Two qubits with antisymmetric exchange, and two modes with transverse and quadrature coupling

With Pauli matrices X, Y, Z and untruncated oscillators a and b, in units of a's quantum,
H = 0.5(Z₁ + Z₂) + 0.5(X₁Z₂ − Z₁X₂) + a†a + 2b†b + 0.5(X₁ + X₂)(a + a†) + [0.4iY₁b† + h.c.].
Bound the ground energy E from below, by sums of squares and by constraints on the ground state's moments.

Bounds are rounded outwards (lower ones down, upper ones up). Gaps and percentages come from the printed numbers, unless stated otherwise.

H is real. A Ritz state with up to 10 quanta gives E ≤ −1.74396303, which is S ≈ 0.330 below the uncoupled level at −1.414. Dropping the squares A†A with A = 0.5(X₁ + X₂) + a and 2A†A with A = 0.2iY₁ + b leaves −0.58 + 0.5(Z₁ + Z₂) − 0.5(X₁X₂ − X₁Z₂ + Z₁X₂), so E ≥ −2.0800, a gap of 1.0 S.

Any other squares A†A may be dropped too, if what remains acts on the qubits alone. Letting A combine a, a†, b, b† and qubit operators of the same symmetry gives −1.7829, closing 88% of that gap. Further terms in A, the best pair first, with the runners-up in brackets:
X₁X₂a and X₁X₂a†: −1.7643, 94% closed (in their place, the pair with Z₁a would reach about −1.7670 and that with Z₁Z₂a −1.7690).
iY₁X₂b and iY₁X₂b†: −1.7508, 98% closed (in their place, the pair with Z₁b would reach about −1.7510 and that with Z₁a −1.7519).
iY₁Z₂b and iY₁Z₂b†: −1.7477, 99% closed (in their place, the pair with iZ₁Y₂a would reach about −1.7477 and that with iY₁Z₂a −1.7477).
Z₁Z₂a and Z₁Z₂a†: −1.7456, 99.5% closed (in their place, the pair with Y₁Y₂a would reach about −1.7457 and that with X₁a −1.7466).

Pruned and rounded, such a certificate is H = R + Σ Qᵢⱼvᵢ†vⱼ, with Q positive semidefinite and given by its lower triangle:
v = (X₁, iY₁, X₂, iY₂, iX₁Y₂, iY₁X₂, a, a†, b),
Q = [0.273; −0.114, 0.149; 0.272, −0.114, 0.273; −0.114, 0.068, −0.114, 0.069; −0.114, 0.068, −0.114, 0.068, 0.069; 0.114, −0.068, 0.114, −0.068, −0.068, 0.069; 0.392, −0.084, 0.392, −0.084, −0.084, 0.084, 0.88; 0.108, −0.084, 0.108, −0.084, −0.084, 0.084, 0, 0.12; 0, 0.4, 0, 0, 0, 0, 0, 0, 2].
Expanding reproduces H's terms with oscillators, here up to adjoints:
X₁a: 0.392 + 0.108 = 0.5
X₂a: 0.392 + 0.108 = 0.5
iY₁b: −0.4
a†a: 0.88 + 0.12 = 1
b†b: 2
iY₁a: 0.084 − 0.084 = 0
iY₂a: 0.084 − 0.084 = 0
iX₁Y₂a: 0.084 − 0.084 = 0
iY₁X₂a: −0.084 + 0.084 = 0
What remains is R = −1.022 − 0.136(X₁ − X₂) + 0.272(Z₁ + Z₂) − 0.544X₁X₂ + 0.272(X₁Z₂ − Z₁X₂) − 0.136(Y₁Y₂ − Z₁Z₂), whose lowest eigenvalue gives E ≥ −1.838. This short version closes 72% of the first gap.

Allowing every A that is linear in the oscillators is the same as minimizing ⟨H⟩ over moments of degree 2 with all ⟨A†A⟩ ≥ 0, and gives −1.74429. An eigenstate also has ⟨[H, O]⟩ = 0, which that optimum violates. Of the most violated cases, these four gain most, with shares from unrounded bounds:
[H, X₂a] = −0.5 − 0.5X₁X₂ − X₂a + iY₂a + iX₁Y₂a has the mean 0.0016. Imposed alone, it closes under 1% of what is left.
[H, iY₁b] = 0.4 + X₁b − 2iY₁b − X₁X₂b − Z₁Z₂b − Z₁ab − Z₁a†b has the mean −0.0020. Imposed alone, it closes under 1% of what is left.
[H, iY₁X₂b] = 0.4X₂ − X₁b + X₁X₂b − Y₁Y₂b − 2iY₁X₂b − Z₁X₂ab − Z₁X₂a†b has the mean 0.0018. Imposed alone, it closes under 1% of what is left.
[H, X₁a] = −0.5 − 0.5X₁X₂ − X₁a + iY₁a − iY₁X₂a − 0.8(Z₁ab − Z₁b†a) has the mean 8.9e-4. Imposed alone, it closes under 1% of what is left.
A ground state has ⟨O†[H, O]⟩ ≥ 0 as well, since O cannot lower its energy. The cases that limit the fourth moments are
O = a²: ⟨X₁a†²a + X₂a†²a + 2a†²a²⟩ ≤ 0.
O = ab: ⟨0.4iY₁a†b†a + 0.5(X₁a†b†b + X₂a†b†b) + 3a†b†ab⟩ ≤ 0.
O = b²: ⟨0.8iY₁b†²b + 4b†²b²⟩ ≤ 0.

In the table O runs over the products whose commutator fits the degree, and ⟨Oᵢ†[H, Oⱼ]⟩ is a positive matrix.
constraints | moments | lower bound | gap/S | time
degree 2: squares | 125 | −1.74429 | 9.9e-4 | 20 ms
and [H, O] | 125 | −1.74416 | 6.0e-4 | 20 ms
and O†[H, O] | 125 | −1.74416 | 6.0e-4 | 50 ms
degree 4: squares alone | 571 | −1.74429 | 9.9e-4 | 0.6 s
and O†[H, O] for O = a², ab, b² | 571 | −1.743982 | 5.7e-5 | 0.5 s
and [H, O] | 571 | −1.7439690 | 1.8e-5 | 0.9 s
and O†[H, O] | 571 | −1.74396305* | 6.1e-8 | 3 s
*Proved, but the solver was too inaccurate to tell whether these constraints give more.
Squares of degree 4 alone gain nothing, as their quartic terms cannot cancel. The solver's residuals are bounded with the ground state's ‖aᵏψ‖ ≤ 1 and ‖bᵏψ‖ ≤ 0.2ᵏ, which follow from taking those powers for O. Maximizing ⟨H⟩ under the last row's constraints gives E ≤ −1.7439630 with no trial state.

With ⟨H⟩ held below the Ritz bound, the sixth row encloses these moments of the equal mixture of ground states:
moment | first row's optimum (uncertified) | proved
⟨Z₁⟩ | −0.571 | [−0.5714, −0.5712]
⟨Z₂⟩ | −0.586 | [−0.5871, −0.5869]
⟨X₁Z₂⟩ | −0.570 | [−0.5711, −0.5709]
⟨Z₁X₂⟩ | 0.569 | [0.5687, 0.5688]
⟨X₁a⟩ | −0.407 | [−0.4059, −0.4057]
⟨X₂a⟩ | −0.414 | [−0.4127, −0.4126]
⟨iY₁b⟩ | 0.094 | [0.0931, 0.0932]
⟨a²⟩ | 0.410 | [0.4092, 0.4093]
⟨a†a⟩ | 0.281 | [0.2797, 0.2799]